Bounding an observable with 2-RDM conditions: two C–C π bonds and one C–H σ bond of the molecule C=C1OC=C1C with its C1–H8 bond stretched to 1.25 Å

The molecule C₅H₆O (SMILES C=C1OC=C1C, with its heavy atoms numbered from the left), with its C1–H8 bond stretched from 1.08 to 1.25 Å. Bond lengths in Å: C1–C2 1.32; C4–C5 1.34. We keep 6 electrons in 6 localized RHF/6-31G orbitals, and freeze the other 38. Filled in the mean field: 1 = σ(C1–H8), 2 = π(C4–C5), 3 = π(C1–C2). Empty: 4 = π*(C4–C5), 5 = π*(C1–C2), 6 = σ*(C1–H8).

H = Σ h_pq E_pq + ½ Σ (pq|rs)(E_pq E_rs − δ_qr E_ps), where E_pq = a_p†a_q + b_p†b_q, and a and b annihilate up and down electrons. Our bounds are for this finite model, defined by these rounded integrals, with h_pq = h_qp, (pq|rs) = (qp|rs) = (rs|pq) and all others zero. Repulsion integrals under 4 were replaced by their mean field. All energies are in millihartree.
h11 = −2253, h22 = −1629, h33 = −2007, h44 = −1288, h55 = −1714, h66 = −1572, h16 = −193, h23 = −60, h24 = 75, h25 = 76, h34 = −61, h35 = −73, h45 = −90
(11|11) = 626, (11|22) = 154, (11|33) = 361, (11|44) = 158, (11|55) = 370, (11|66) = 602, (22|22) = 452, (22|33) = 229, (22|44) = 457, (22|55) = 246, (22|66) = 154, (33|33) = 452, (33|44) = 231, (33|55) = 463, (33|66) = 360, (44|44) = 483, (44|55) = 249, (44|66) = 158, (55|55) = 497, (55|66) = 370, (66|66) = 624
(13|13) = 18, (15|15) = 21, (16|16) = 160, (23|23) = 7, (24|24) = 135, (25|25) = 13, (34|34) = 12, (35|35) = 137, (36|36) = 12, (45|45) = 10, (56|56) = 16
(11|16) = 7, (11|23) = −10, (11|24) = −12, (11|25) = −30, (11|34) = 36, (11|35) = 98, (11|45) = 18, (22|16) = 18, (22|23) = 7, (22|24) = −7, (22|25) = 35, (22|34) = −34, (22|35) = −52, (22|45) = −13, (33|16) = 82, (33|23) = 8, (33|24) = −22, (33|25) = −36, (33|34) = 36, (44|16) = 19, (44|23) = 4, (44|25) = 37, (44|34) = −36, (44|35) = −50, (44|45) = −13, (55|16) = 89, (55|23) = 12, (55|24) = −24, (55|25) = −38, (55|34) = 36, (55|35) = −18, (66|16) = −12, (66|23) = −10, (66|24) = −12, (66|25) = −30, (66|34) = 36, (66|35) = 98, (66|45) = 18
(13|15) = 19, (13|36) = 13, (13|56) = 15, (15|36) = 14, (15|56) = 17, (16|24) = −6, (16|25) = −9, (16|34) = 11, (16|35) = 37, (16|45) = 7, (23|24) = −21, (23|35) = −21, (23|45) = −6, (24|34) = −6, (24|45) = 25, (25|34) = −10, (34|35) = 11, (35|45) = 24, (36|56) = 13

We want two-sided bounds on A = d6, the probability that σ*(C1–H8) is doubly occupied, in the lowest singlet. Which conditions matter for it? The variational 2-RDM (two-electron reduced density matrix) lower bound, or bootstrap, is a semidefinite program. Its unknowns are the one- and two-body moments (expectation values), and it minimizes ⟨H⟩ under conditions that the true state meets. The moments that it finds, the minimizer, need not be those of any state. They can be taken real, and averaged over spin rotations and the changes of orbitals' signs that leave H unchanged. We start with the sum rules ⟨N⟩ = 6, ⟨E_pq N⟩ = 6⟨E_pq⟩ and ⟨S²⟩ = 0, and with ⟨O†O⟩ ≥ 0 for every O that removes two electrons (the P condition), adds two (Q) or moves one (G). To bound A, we minimize ⟨A⟩ or ⟨−A⟩ instead, with the ceiling ⟨H⟩ ≤ −7398.26, which is just above the energy of the trial state. At each step we try further conditions, going on to larger ones, up to a limit, if none gains much. We shortlist them by their results, and from that list keep the cheapest that narrows the range at least two thirds as much as the best. Tables also give the gain in the energy bound.

For orbital 1, say, α1 = a1†a1, β1 = b1†b1, α1′ = 1 − α1, n1 = E11, m1 = 2 − n1, S1 is its spin, and z1, s1 and d1 project on zero, single and double occupation. A configuration lists the number of electrons in each orbital. We compare with a trial state, here the lowest singlet eigenvector, at −7398.270. Its main configurations, with their weights rounded down, are 222000 90.8%, 220020 3.3%, 202200 3.2%, 022002 1.1%, 211110 0.29%, 121011 0.24%. Numbers are computed in floating point unless they are called proved. Proved bounds are rounded outwards. Unproved energies and gains can be off by 1 in their last digit, as we round them so that they add up. Working uses the printed numbers, an expectation value given without working uses the unrounded moments, and a 0 may be a small number rounded.

The trial state has ⟨A⟩ = 0.01294. Adding λA to H, made Hermitian, would change its energy by λ⟨A⟩ − ½χλ² to second order, with χ = 0.0182 per hartree. So actual states with a small extra energy g can shift ⟨A⟩ by about √(2χg). P, Q and G bound the energy by −7401.715, which is g = 3.455 below the ceiling, and that suggests a range of ±0.01121. Diagonalizing H + λA for all λ shows that actual singlet states within that g shift it by −0.00880 and +0.01359 at most.

Step 1. The range is 0.00482 to 0.02945, a width of 0.02463. We always look at the end that is further from the trial state's value. Here that is the upper end, the minimizer of ⟨−A⟩. We show a few of the moments, rounded, in units of 10⁻⁵. We mostly pick ones that differ a lot from the trial state's, or that A or a test below depends on.
moment | meaning | trial state | minimizer
d6 | σ*(C1–H8) doubly occupied | 1294 | 2945
m1 | holes in σ(C1–H8) | 2904 | 5893
n6 | electrons in σ*(C1–H8) | 2885 | 5913
z1 | σ(C1–H8) empty | 1304 | 2900
S1·S6 | spin correlation of σ(C1–H8) and σ*(C1–H8) | −65 | −30
E61² | a pair from σ(C1–H8) to σ*(C1–H8) | −22542 | −32633
E31E65 | electrons from σ(C1–H8) to π(C1–C2) and from π*(C1–C2) to σ*(C1–H8) | −3068 | −5762
Against the trial state, the minimizer changes the terms of H that move no electrons by +24.51. Among the others, it saves most on moving a pair from σ(C1–H8) to σ*(C1–H8) (−16.15).
With K = n4 + n5 + n6 electrons excited, ⟨K(K − 1)⟩/⟨K⟩ would be 1 for double excitations alone. It is 1.10 in the trial state and 1.59 in the minimizer, whose excitations come in larger bunches.

To find the numbered tests, we scan thousands of simple inequalities at the minimizer, and pick a few that it breaks, favouring short ones with a large estimated gain.

Erdahl's T2 condition is ⟨O†O + OO†⟩ ≥ 0 for any sum O of products of a creator followed by two annihilators. The three-body terms cancel.
(1) This tests the amplitude for moving two electrons from σ(C1–H8) and π*(C1–C2) to π(C1–C2) and σ*(C1–H8) with the T2 operators u = b6†b5a6, v = a1†a3a6 and w = b1†b3a6, writing (u,v) for ⟨u†v + vu†⟩.
(u,u) = ⟨β5α6β6′ + β5′α6′β6⟩ = ⟨β6 + β5α6 − β5β6 − α6β6⟩ = 2956 + 716 − 699 − 2945 = 28
(v,v) = ⟨α1′α3α6 + α1α3′α6′⟩ = ⟨α3′ − α1′α3′ + α1′α6 − α3′α6⟩ = 4542 − 562 + 2943 − 616 = 6307
(w,w) = ⟨β1′β3α6 + β1β3′α6′⟩ = ⟨β3′ − β1′β3′ + β1′α6 − β3′α6⟩ = 4542 − 562 + 2923 − 637 = 6266
(u,v) = ⟨a3†b6†b5a1⟩ = −1458
(u,w) = ⟨b3†b6†b5b1⟩ = −1423
(v,w) = ⟨a1†b3†b1a3⟩ = 68
For O = 6u + v + w, (O,O) = 36(28) + 6307 + 6266 + 12(−1458) + 12(−1423) + 2(68) = −20855, which is impossible. The trial state gives 2318.

(2) The spin of σ*(C1–H8) can't pair fully with σ(C1–H8) and π*(C1–C2) at once. They have spin j ≤ 1, and its product with a spin ½ is at least −(j + 1)/2. So S6·(S1 + S5) ≥ −s6.
⟨s6 + S1·S6 + S5·S6⟩ = 23 + (−30) + (−27) = −34, which is impossible. The trial state gives 44.

(3) X = α1′ + α3′ + β6 − β1′ − α6 takes integer values, so X(X − 1) ≥ 0.
⟨½X(X − 1)⟩ = ⟨β1′ + α6 − α1′β1′ + α1′α3′ − β1′α3′ − α1′α6 + β1′α6 + α1′β6 − β1′β6 − α3′α6 + α3′β6 − α6β6⟩ = 2946 + 2956 − 2900 + 562 − 629 − 2943 + 2923 + 2923 − 2943 − 616 + 637 − 2945 = −29, which is impossible. The trial state gives 106.

T1 is like T2, but for products of three annihilators. Braces limit O to some orbitals. Three sets in braces give the orbitals for each of O's three factors. Doublet or quartet limits O to that spin. We can ask that a few orbitals have a positive reduced density matrix, with only the electron numbers and spins that the other orbitals can complete. Its higher moments are new unknowns, shared with any other condition on those orbitals. The Brillouin conditions are ⟨[H, E_pq]⟩ = 0, which holds in any eigenstate.
A condition's cost is its number of Lagrange multipliers: one for an equation or inequality, and r(r + 1)/2 for each spin block with r rows, which makes 2034 for P, Q and G.
To search for good orbitals for a type of condition, we estimate the gains of many choices for the end that we look at, solve with up to three of the most promising, and list the best for that end. Other candidates may just take the orbitals of a numbered test. In all we solve with 14 conditions, and list 8.
condition | cost | energy gain | least ⟨A⟩ | greatest ⟨A⟩ | width
(2) alone | 1 | 0.003 | 0.00482 | 0.02939 | 0.02457
(1) alone | 1 | 0.192 | 0.00482 | 0.02662 | 0.02180
Brillouin conditions | 15 | 0.000 | 0.00482 | 0.02945 | 0.02463
T2 on {1,6} | 39 | 0.001 | 0.00482 | 0.02942 | 0.02460
(3) for every choice of orbitals | 60 | 0.011 | 0.00482 | 0.02938 | 0.02456
doublet T2 on {2,3,5}†{1,6}{1,6} | 78 | 0.986 | 0.00529 | 0.02470 | 0.01941
density matrix of {1,5,6} | 105 | 0.540 | 0.00551 | 0.02806 | 0.02255
T1 on {1,3}{5,6}{1,3,6} | 115 | 1.077 | 0.00526 | 0.02403 | 0.01877
The Brillouin conditions close 0% of the energy gap, and 0% of the range. We keep doublet T2 on {2,3,5}†{1,6}{1,6}.

Step 2. We look at the upper end, the minimizer of ⟨−A⟩. The unit is now 10⁻⁴.
moment | meaning | trial state | minimizer
d6 | σ*(C1–H8) doubly occupied | 129 | 247
m1n6 | holes in σ(C1–H8) times electrons in σ*(C1–H8) | 546 | 991
m2n6 | holes in π(C4–C5) times electrons in σ*(C1–H8) | 23 | 417
n4n6 | electrons in π*(C4–C5) times electrons in σ*(C1–H8) | 25 | 413
E61² | a pair from σ(C1–H8) to σ*(C1–H8) | −2254 | −3015
⟨K(K − 1)⟩/⟨K⟩ is 1.69, against 1.10 in the trial state.

(4) W = 3 S5·S6 + S1·S6 vanishes unless σ*(C1–H8) has an unpaired electron. If only orbital 5 has one too, W ≥ −9/4, and if only 1 has, W ≥ −¾. If both have, W is 1 in the quartet and −1 ± ½√7 in the doublets. So, rounding down, W ≥ −(19/8) s6.
⟨(19/8) s6 + 3 S5·S6 + S1·S6⟩ = (19/8)(21) + 3(−20) + (−11) ≈ −21.1, which is impossible. The trial state gives 7.7.

(5) This tests the amplitude for moving a pair from σ(C1–H8) to π(C1–C2) with the T2 operators u = a3†a1a6, v = b1†b3a6 and w = b5†a6b6.
(u,u) = ⟨α1α3′α6 + α1′α3α6′⟩ = ⟨α1′ − α1′α3′ − α1′α6 + α3′α6⟩ = 256 − 26 − 251 + 34 = 13
(v,v) = ⟨β1′β3α6 + β1β3′α6′⟩ = ⟨β3′ − β1′β3′ + β1′α6 − β3′α6⟩ = 433 − 26 + 244 − 39 = 612
(w,w) = ⟨β5′α6β6 + β5α6′β6′⟩ = ⟨β5 − β5α6 − β5β6 + α6β6⟩ = 419 − 40 − 26 + 247 = 600
(u,v) = ⟨a3†b3†b1a1⟩ = 105
(u,w) = ⟨−a3†b6†b5a1⟩ = 82
(v,w) = ⟨−b1†b6†b5b3⟩ = 9
For O = 7u − v − w, (O,O) = 49(13) + 612 + 600 − 14(105) − 14(82) + 2(9) = −751, which is impossible. The trial state gives 289.

We solve with 14 conditions, and list 8.
condition | cost | energy gain | least ⟨A⟩ | greatest ⟨A⟩ | width
(5) with any coefficients | 6 | 0.135 | 0.00538 | 0.02416 | 0.01878
Brillouin conditions | 15 | 0.003 | 0.00529 | 0.02469 | 0.01940
T1 on {1,3,6} | 37 | 0.164 | 0.00545 | 0.02416 | 0.01871
quartet T2 on {1,5,6} | 45 | 0.148 | 0.00547 | 0.02427 | 0.01880
density matrix of {1,5,6} | 105 | 0.363 | 0.00583 | 0.02361 | 0.01778
(4) for every choice of orbitals | 120 | 0.035 | 0.00534 | 0.02451 | 0.01917
T1 on {4,5}{2,3,4}{2,3,4} | 130 | 1.109 | 0.00699 | 0.02159 | 0.01460
T2 on {1,3,5}†{6}{1,3,6} | 141 | 0.162 | 0.00543 | 0.02410 | 0.01867
We keep T1 on {4,5}{2,3,4}{2,3,4}.

Step 3. We look at the upper end, the minimizer of ⟨−A⟩.
moment | meaning | trial state | minimizer
d6 | σ*(C1–H8) doubly occupied | 129 | 216
m1n4 | holes in σ(C1–H8) times electrons in π*(C4–C5) | 25 | 378
m1n6 | holes in σ(C1–H8) times electrons in σ*(C1–H8) | 546 | 864
n4n6 | electrons in π*(C4–C5) times electrons in σ*(C1–H8) | 25 | 388
E61² | a pair from σ(C1–H8) to σ*(C1–H8) | −2254 | −2811
⟨K(K − 1)⟩/⟨K⟩ is 1.52, against 1.10 in the trial state.

(6) This tests the amplitude for moving a pair from σ(C1–H8) to π(C1–C2) with the T1 operators u = a1b1a6 and v = a3b3a6.
(u,u) = ⟨α1β1α6 + α1′β1′α6′⟩ = ⟨α6 + α1′β1′ − α1′α6 − β1′α6⟩ = 227 + 212 − 219 − 213 = 7
(v,v) = ⟨α3β3α6 + α3′β3′α6′⟩ = ⟨α6 + α3′β3′ − α3′α6 − β3′α6⟩ = 227 + 386 − 36 − 43 = 534
(u,v) = ⟨a3†b3†b1a1⟩ = 103
For O = 6u − v, (O,O) = 36(7) + 534 − 12(103) = −450, which is impossible. The trial state gives 226.

(7) The spin of π(C1–C2) can couple to σ*(C1–H8) only while that holds one electron, and S3·S6 is −¾ in a singlet and ¼ in a triplet. So S3·S6 ≤ ¼ s6.
⟨¼ s6 − S3·S6⟩ = ¼(22) − 10 = −4.5, which is impossible. The trial state gives 3.9.

T2′ extends T2 by letting each of its two squares add its own single annihilators, on any of the same orbitals, to O.
We solve with 26 conditions, and list 10. From a long list like this one we also drop some at random, but never the best of all for that end.
condition | cost | energy gain | least ⟨A⟩ | greatest ⟨A⟩ | width
(6) alone | 1 | 0.071 | 0.00707 | 0.02115 | 0.01408
(7) alone | 1 | 0.001 | 0.00699 | 0.02147 | 0.01448
T1 on {6}{1,3}{1,3} | 11 | 0.076 | 0.00708 | 0.02110 | 0.01402
Brillouin conditions | 15 | 0.002 | 0.00700 | 0.02158 | 0.01458
density matrix of {3,6} | 15 | 0.001 | 0.00699 | 0.02147 | 0.01448
density matrices of {1,3,6} and {1,5,6} | 210 | 0.323 | 0.00769 | 0.02030 | 0.01261
T1 on {1,3,5,6} | 220 | 0.426 | 0.00793 | 0.01993 | 0.01200
density matrix of {1,3,5,6} | 860 | 0.717 | 0.00860 | 0.01831 | 0.00971
T1 on {1,2,3,5,6} | 875 | 0.532 | 0.00816 | 0.01937 | 0.01121
T2′ on {1,3,5,6}†{1,3,6}{1,3,6} | 1068 | 0.427 | 0.00783 | 0.01963 | 0.01180
We keep the density matrix of {1,3,5,6}.

Step 4. We look at the upper end, the minimizer of ⟨−A⟩.
moment | meaning | trial state | minimizer
d6 | σ*(C1–H8) doubly occupied | 129 | 183
z2 | π(C4–C5) empty | 348 | 352
m1n4 | holes in σ(C1–H8) times electrons in π*(C4–C5) | 25 | 328
E61² | a pair from σ(C1–H8) to σ*(C1–H8) | −2254 | −2671
E32n6 | an electron from π(C4–C5) to π(C1–C2), times electrons in σ*(C1–H8) | 11 | −84
⟨K(K − 1)⟩/⟨K⟩ is 1.42, against 1.10 in the trial state.

(8) This tests the amplitude for moving an electron from π*(C4–C5) to π*(C1–C2) with the T1 operators u = b3a5a6, v = b2a5a6 and w = b3a4a6.
(u,u) = ⟨β3α5α6 + β3′α5′α6′⟩ = ⟨β3′ − β3′α5 − β3′α6 + α5α6⟩ = 420 − 387 − 19 + 9 = 23
(v,v) = ⟨β2α5α6 + β2′α5′α6′⟩ = ⟨β2′ − β2′α5 − β2′α6 + α5α6⟩ = 374 − 24 − 81 + 9 = 278
(w,w) = ⟨β3α4α6 + β3′α4′α6′⟩ = ⟨β3′ − β3′α4 − β3′α6 + α4α6⟩ = 420 − 36 − 19 + 78 = 443
(u,v) = ⟨−b3†b2 + b3†b2α5 + b3†b2α6⟩ = −105 + 37 + (−20) = −88
(u,w) = ⟨−a5†a4β3′ + a5†a4α6⟩ = −77 + (−23) = −100
(v,w) = ⟨a5†b2†b3a4⟩ = 130
For O = 6u + v + w, (O,O) = 36(23) + 278 + 443 + 12(−88) + 12(−100) + 2(130) = −447, which is impossible. The trial state gives 280.

(9) This tests the amplitude for moving two electrons from π(C4–C5) and π*(C4–C5) to π(C1–C2) and π*(C1–C2) with the T2 operators u = b2†a2a5, v = b3†a2a4 and w = b2†a2a4.
(u,u) = ⟨α2β2′α5 + α2′β2α5′⟩ = ⟨α2′ − α2′β2′ − α2′α5 + β2′α5⟩ = 8.5
(v,v) = ⟨α2β3′α4 + α2′β3α4′⟩ = ⟨α2′ − α2′β3′ − α2′α4 + β3′α4⟩ = 16.7
(w,w) = ⟨α2β2′α4 + α2′β2α4′⟩ = ⟨α2′ − α2′β2′ − α2′α4 + β2′α4⟩ = 26
(u,v) = ⟨−a5†b3†b2a4⟩ = −12.1
(u,w) = ⟨−a5†a4α2′ + a5†a4β2′⟩ = −2.5
(v,w) = ⟨b3†b2α2′ − b3†b2α4⟩ = −6.9
For O = 6u + 5v + 2w, (O,O) = 36(8.5) + 25(16.7) + 4(26) + 60(−12.1) + 24(−2.5) + 20(−6.9) = −96.5, which is impossible. The trial state gives 123.

We solve with 26 conditions, and list 10.
condition | cost | energy gain | least ⟨A⟩ | greatest ⟨A⟩ | width
(8) alone | 1 | 0.001 | 0.00860 | 0.01830 | 0.00970
(9) with any coefficients | 6 | 0.013 | 0.00864 | 0.01824 | 0.00960
(8) with any coefficients | 6 | 0.001 | 0.00860 | 0.01830 | 0.00970
Brillouin conditions | 15 | 0.001 | 0.00860 | 0.01830 | 0.00970
T2 on {2,3}†{2}{4,5} | 46 | 0.014 | 0.00864 | 0.01824 | 0.00960
T1 on {2,3,4,5} | 220 | 0.216 | 0.00934 | 0.01725 | 0.00791
T2′ on {2,3,4,5}†{2}{2,3,4,5} | 744 | 0.114 | 0.00896 | 0.01776 | 0.00880
quartet T2 on {2,3,4,5}†{1,3,4,5}{2,3,4,5} | 820 | 0.225 | 0.00938 | 0.01720 | 0.00782
T1 on {1,2,3,4,5} | 875 | 0.233 | 0.00942 | 0.01716 | 0.00774
density matrices of {1,2,3,5} and {2,3,4,5} | 1720 | 0.468 | 0.01059 | 0.01566 | 0.00507
We keep the density matrices of {1,2,3,5} and {2,3,4,5}.

For comparison, we add whole conditions to P, Q and G in place of ours.
condition | cost | energy gap | width | width with the Brillouin conditions too
all of T1 | 2695 | 0.383 | 0.00760 | 0.00760
all of T2′ | 30201 | 0.044 | 0.00282 | 0.00282

For the conditions that we kept, the Lagrange multipliers write A and −A as constants plus terms with nonnegative expectation values (sum-of-squares certificates, too long to print). Rounding them and the trial state, checking in exact arithmetic and rounding the result outwards proves 0.01059 ≤ ⟨A⟩ ≤ 0.01567.